Lower bounds from smaller clusters, for α p p̄ π⁻ μ⁻

Five point charges move in continuous three-dimensional space, with H = Σ pᵢ²/2mᵢ + Σᵢ<ⱼ qᵢqⱼ/rᵢⱼ and ħ = 1. Particles 1 to 5 are α, p, p̄, π⁻, μ⁻, with charges +2, +1, −1, −1, −1 and masses 35.28, 8.88, 8.88, 1.321, 1 in muon masses, so that energies are in muonic hartree. Only Coulomb forces act, and nothing decays. E is the bottom of the spectrum, at zero total momentum. Labels such as 13 name groups of particles. Bound E by splitting H.

Bounds are rounded outwards (lower ones down, upper ones up), with each ν in the sums over pairs rounded down. Gaps, and percentages of them, come from the printed numbers.

If H is split into pieces, E is at least the sum of their ground energies. An attraction −g/r with kinetic energy νk²/2, where the momentum k is conjugate to the separation, has the ground energy −g²/(2ν). An isolated pair has ν = 1/mᵢ + 1/mⱼ:
attracting pairs | g | ν | energy alone
13 | 2 | 1/35.28 + 1/8.88 | −14.19
14 | 2 | 1/35.28 + 1/1.321 | −2.547
15 | 2 | 1/35.28 + 1 | −1.945
23 | 1 | 1/8.88 + 1/8.88 | −2.22
24 | 1 | 1/8.88 + 1/1.321 | −0.5750
25 | 1 | 1/8.88 + 1 | −0.4494

Drop the repulsions (12, 34, 35, 45) and divide each particle's kinetic energy equally among its attractions. Rounded down, the pairs get ν₁₃ = 0.06575; ν₁₄ = 0.3879; ν₁₅ = 0.5094; ν₂₃ = 0.09384; ν₂₄ = 0.4160; ν₂₅ = 0.5375, so E ≥ −½[4/0.06575 + 4/0.3879 + 4/0.5094 + 1/0.09384 + 1/0.4160 + 1/0.5375] ≥ −46.961. Better, particle 1 gives all to 13; 2 gives all to 23; 3 gives all to 13; 4 gives 0.67 to 14 and 0.33 to 24; 5 gives 0.67 to 15 and 0.33 to 25. Then ν₁₃ = 0.1409; ν₁₄ = 0.5071; ν₁₅ = 0.67; ν₂₃ = 0.1126; ν₂₄ = 0.2498; ν₂₅ = 0.33, and E ≥ −½[4/0.1409 + 4/0.5071 + 4/0.67 + 1/0.1126 + 1/0.2498 + 1/0.33] ≥ −29.081.

At zero total momentum p₁ can be eliminated, and any combination Σcₙpₙ with cⱼ − cᵢ = 1 (and c₁ = 0) is conjugate to the separation of i and j. A semidefinite program picks
k₁₃ = 0.33p₂ + p₃ + 0.198p₄ + 0.204p₅, ν₁₃ = 0.1376
k₁₄ = 0.064p₂ + 0.012p₃ + p₄ + 0.031p₅, ν₁₄ = 0.566
k₁₅ = 0.04p₂ + 0.007p₃ + 0.019p₄ + p₅, ν₁₅ = 0.719
k₂₃ = −0.857p₂ + 0.143p₃ − 0.19p₄ − 0.19p₅, ν₂₃ = 0.1487
k₂₄ = −0.17p₂ − 0.007p₃ + 0.83p₄ − 0.03p₅, ν₂₄ = 0.3
k₂₅ = −0.11p₂ − 0.004p₃ − 0.019p₄ + 0.89p₅, ν₂₅ = 0.373
To three decimals, Σνk² is 0.141p₂² + 0.141p₃² + 0.784p₄² + 1.026p₅² + 0.057p₂·p₃ + 0.057p₂·p₄ + 0.057p₂·p₅ + 0.057p₃·p₄ + 0.056p₃·p₅ + 0.057p₄·p₅, and twice the kinetic energy is 0.141p₂² + 0.141p₃² + 0.785p₄² + 1.028p₅² + 0.057p₂·p₃ + 0.057p₂·p₄ + 0.057p₂·p₅ + 0.057p₃·p₄ + 0.057p₃·p₅ + 0.057p₄·p₅. Unrounded, the latter minus the former is positive semidefinite. So E ≥ −½[4/0.1376 + 4/0.566 + 4/0.719 + 1/0.1487 + 1/0.3 + 1/0.373] ≥ −27.220.

A triple can also keep part of a repulsion. Each takes a positive part of the kinetic form, which fixes its three ν (rounded here, with their shares of the isolated values; the rest of each is spent in triples that lack that pair). Its energy is at least inf (hφ)/φ for its Hamiltonian h and any φ > 0 (Barta). Here log φ is a polynomial of 255 terms in compactified distances, and Bernstein expansions verify the infimum. With optimized shares:
134: potential −0.62/r₁₃ − 1.06/r₁₄ + 1/r₃₄, with ν₁₃ = 0.04360 (31%), ν₁₄ = 0.12674 (16%), ν₃₄ = 0.12189 (14%). Its pair 14 alone would have −4.433, and the triple is above −4.4611.
135: potential −0.52/r₁₃ − 1.06/r₁₅ + 1/r₃₅, with ν₁₃ = 0.03656 (26%), ν₁₅ = 0.15144 (15%), ν₃₅ = 0.14954 (13%). Its pair 15 alone would have −3.710, and the triple is above −3.7314.
145: potential −0.4/r₁₄ − 0.46/r₁₅ + 0.47/r₄₅, with ν₁₄ = 0.2063 (26%), ν₁₅ = 0.2728 (27%), ν₄₅ = 0.3605 (21%). Its pair 15 alone would have −0.3878, and the triple is above −0.3924.
245: potential −0.44/r₂₄ − 0.5/r₂₅ + 0.53/r₄₅, with ν₂₄ = 0.2509 (29%), ν₂₅ = 0.3240 (29%), ν₄₅ = 0.1034 (5.9%). Its pair 25 alone would have −0.3858, and the triple is above −0.3903.
123: potential −0.86/r₁₃ − 1/r₂₃ + 1/r₁₂, with ν₁₃ = 0.06080 (43%), ν₂₃ = 0.10454 (46%), ν₁₂ = 0.02746 (19%). Its pair 13 alone would have −6.082, and the triple is above −6.1078.
124: potential −0.54/r₁₄ − 0.56/r₂₄ + 0.6/r₁₂, with ν₁₄ = 0.3779 (48%), ν₂₄ = 0.4079 (47%), ν₁₂ = 0.0006 (0.43%). Its pair 14 alone would have −0.3858, and the triple is above −0.4322.
125: potential −0.48/r₁₅ − 0.5/r₂₅ + 0.4/r₁₂, with ν₁₅ = 0.4745 (46%), ν₂₅ = 0.4963 (45%), ν₁₂ = 0.0002 (0.14%). Its pair 25 alone would have −0.2519, and the triple is above −0.3499.
No attraction goes to 234 or 235. So E ≥ −4.4611 − 3.7314 − 0.3924 − 0.3903 − 6.1078 − 0.4322 − 0.3499 ≥ −15.866.

From above, 300 correlated Gaussians give E ≤ −15.376, in ball arithmetic. Relative to that energy:
pieces | E ≥ | gap | seconds
pairs, equal shares | −46.961 | 205% | –
pairs, tuned shares | −29.081 | 89% | –
pairs, mixed momenta | −27.220 | 77% | 0.07
triples | −15.866 | 3.2% | 130
Thus −15.866 ≤ E ≤ −15.376, from the row for triples. Triples close 96% of the gap that pairs leave.

The rest is uncertified. The triples' own trial energies add up to −15.768, so up to about 20% of their gap comes from bounding them, and the rest from the splitting. With the repulsions dropped, the best triples would give about −26.7. In the Gaussian state the repulsion is 1.27 (12), 1.08 (34), 0.796 (35) and 0.553 (45), or 31% of the pairs' gap of 11.844. Each triple's mean in that state exceeds its bound. The last column is the loss, relative to |E|, of the best splitting without that triple and its copies.
triple | mean | excess, over all copies | loss without it
134 | −4.4007 | 0.0604 | 10%
135 | −3.6911 | 0.0403 | 8.2%
145 | −0.2854 | 0.1070 | 1.3%
245 | −0.2552 | 0.1351 | 1.5%
123 | −6.0638 | 0.0440 | 20%
124 | −0.3825 | 0.0497 | 3.3%
125 | −0.2974 | 0.0525 | 1.8%

The relaxations' optimal ⟨1/r⟩, beside the Gaussian state's:
pairs | coupling | pairs' optimum | triples' optimum | Gaussians
12 | +2 | dropped | 0.59 | 0.637
13 | −2 | 14.5 | 14 | 14.2
14 | −2 | 3.53 | 1.2 | 1.10
15 | −2 | 2.78 | 0.93 | 0.803
23 | −1 | 6.72 | 0.71 | 0.637
24 | −1 | 3.33 | 1.0 | 0.887
25 | −1 | 2.68 | 0.93 | 0.794
34 | +1 | dropped | 1.1 | 1.08
35 | +1 | dropped | 0.86 | 0.796
45 | +1 | dropped | 0.27 | 0.553